A wire with six sharp bends

A hard-walled strip of width 1 has mitred corners. Its centre line comes from infinity, turns 120° left at A, runs 2, turns 60° right at B, runs 1, turns 45° left at C, runs 1.5, turns 45° left at D, runs 2.5, turns 30° right at E, runs 1, turns 60° left at F, and goes on for ever. Bound the eigenvalues λₙ of −∇² below the continuum's edge π².

Bounds are rounded outwards (lower ones down, upper ones up). Gaps and binding energies come from the printed numbers.

A 60° sector of radius 2 fits into the outer corner at A, out to the inner corner. The first zero of J₃ is below 6.381, so λ₁ ≤ (6.381/2)² ≤ 10.18, too high to show binding.

Let the two leads start 1/4 beyond the first and last inner corners. Cut each lead off. A hard wall at the cut raises the levels. A Robin wall with the coefficient κ = √(t − ε), where t is that lead's threshold, can only lower any level that lies below the energy ε. With ε at the edge, finite elements (Lehmann–Goerisch from below, Ritz from above) bracket the count:

lead kept, in widths | Robin levels ≥ | hard levels ≤ | count | time
0 | 7.480, 9.441, 9.753, 10.48 | 8.507, 9.754, 10.27 | 2 to 3 | 0.4 s
1/2 | 7.784, 9.532, 9.759, 10.44 | 8.029, 9.710, 10.08 | 2 to 3 | 0.4 s
3/2 | 7.885, 9.598, 9.771, 10.33 | 7.909, 9.669, 9.882 | 2 to 3 | 0.5 s

Putting ε at each level gives the lower bounds below, and trial tails that decay at the rate κ give the upper ones. Binding is the edge minus the upper bound.

n | κ | lower | upper | binding/edge | gap/binding
1 | 1.402 | 7.8948 | 7.8998 | 20.0% | 0.25%
2 | 0.4861 | 9.63310 | 9.63319 | 2.40% | 0.038%
3 | 0.2731 | 9.79482 | 9.79494 | 0.76% | 0.16%

So exactly three levels lie below the edge, and the hard walls miss one. By the same method, a lone bend has its lowest level in [9.8597, 9.8599] at 30°, [9.8208, 9.8210] at 45°, [9.7195, 9.7199] at 60° and [7.9131, 7.9186] at 120°. So by the upper bounds λ₁ binds 1.01 times as strongly as the sharpest bend alone. The table gives the trial probabilities (uncertified).

n | AB | BC | CD | DE | EF | both ends
1 | 49.9% | 1.1% | 0.1% | <0.1% | <0.1% | 48.9%
2 | 2.6% | 7.6% | 15.8% | 29.4% | 18.6% | 26.0%
3 | 7.6% | 19.1% | 22.9% | 6.5% | 9.8% | 34.1%